Temple and Schur bounds for V₅ as a ring of 5

All 5 sites are V⁴⁺ (s = 1/2). H = Σ J Sᵢ·Sⱼ over 5 bonds (model values, cm⁻¹):
J = 80 on 4–5
J = 60 on 1–2, 1–5, 2–3
J = 40 on 3–4
Bound E(S), the lowest energy of total spin S, and find the ground state's spin.

Bounds are rounded outwards (lower ones down, upper ones up), and the squared elements w and the terms of Schur's sum are rounded up. Errors and differences come from the printed numbers.

With S(…) summing spins, H is H₀ = 60 S(1,3)·S₂ + 80 S₄·S₅ plus V = 60 S₁·S₅ + 40 S₃·S₄. If S(1,3), S(1,2,3) and S(4,5) have spins a, b and c, H₀ has Kambe's levels ε = −30 a(a+1) + 30 b(b+1) + 40 c(c+1) − 82.5. Piece by piece,
  60 S₁·S₅ ≥ −60×(1/2)×(1/2 + 1) = −45
  40 S₃·S₄ ≥ −40×(1/2)×(1/2 + 1) = −30
So V ≥ −45 − 30 = −75.

By Weyl, a sector's nth level is at least its nth ε − 75; ρ is this bound for n = 2. Its first Kambe state has ⟨H⟩ = η ≥ E, where each bond of V adds J × projection factors × the dot product of the groups it joins. V's squared elements w to other states follow from 6j symbols, and only nonzero ones are listed. Temple gives E ≥ η − Σw/(ρ − η) if η < ρ. The Schur complement gives E ≥ L if L < ρ and Σ w/(ε − 75 − L) ≤ η − L.

S = 1/2, 5 multiplets: (a, b, c) = (1, 1/2, 0) at ε = −120, (0, 1/2, 0) at −60, (1, 1/2, 1) at −40, (0, 1/2, 1) at 20, …
  η = −120 + 0 + 0 = −120, and ρ = −135.
  To (1, 1/2, 1) at −40: w = (60 − 40)²×1/12 < 33.34
  To (0, 1/2, 1) at 20: w = (60 + 40)²×1/16 = 625
  To (1, 3/2, 1) at 50: w = (60 − 40)²×1/24 < 16.67
  Temple fails, as η ≥ ρ.
  Schur: L = −135.01 works, as 33.34/20.01 + 625/80.01 + 16.67/110.01 ≤ 1.667 + 7.812 + 0.152 = 9.631 ≤ 15.01. Only L < ρ stops L from rising, although V doesn't couple the first state to the second.

S = 3/2, 4 multiplets: (a, b, c) = (1, 1/2, 1) at ε = −40, (1, 3/2, 0) at −30, (0, 1/2, 1) at 20, (1, 3/2, 1) at 50.
  η = −40 + 60×(2/3)×(1/2)×(1/2) + 40×(2/3)×(1/2)×(1/2) = −70/3, between −23.334 and −23.333, and ρ = −105.
  To (1, 3/2, 0) at −30: w = (60 − 40)²×1/48 < 8.334
  To (0, 1/2, 1) at 20: w = (60 − 40)²×1/48 < 8.334
  To (1, 3/2, 1) at 50: w = (60 + 40)²×5/144 < 347.3
  Temple fails, as η ≥ ρ.
  Schur: L = −105.11 works, as 8.334/0.11 + 8.334/50.11 + 347.3/80.11 ≤ 75.764 + 0.167 + 4.336 = 80.267 ≤ 81.776.

S = 5/2, 1 multiplet: (a, b, c) = (1, 3/2, 1) at ε = 50.
  η = 50 + 60×(1/3)×(1/2)×(3/2) + 40×(1/3)×(1/2)×(3/2) = 75, which is E.

Diagonalization certifies −125.3879 ≤ E(1/2) ≤ −125.3878. Errors from that upper end, relative to η − E ≈ −120 + 125.3878 = 5.3878, with Schur and Ritz keeping the lowest Kambe states exactly:
  Weyl: ≥ −195 (1292%)
  1 state: ≥ −135.01 (179%), ≤ −120 (100%)
  2 states: ≥ −132.23 (127%), ≤ −120.00 (100%)
  3 states: ≥ −129.65 (79%), ≤ −120.89 (83%)
  4 states: ≥ −125.3906 (0.052%), ≤ −125.3823 (0.10%)

So S = 1/2 is lowest, by between −105.11 + 125.3878 = 20.2778 and −23.333 + 125.3879 = 102.0549 cm⁻¹.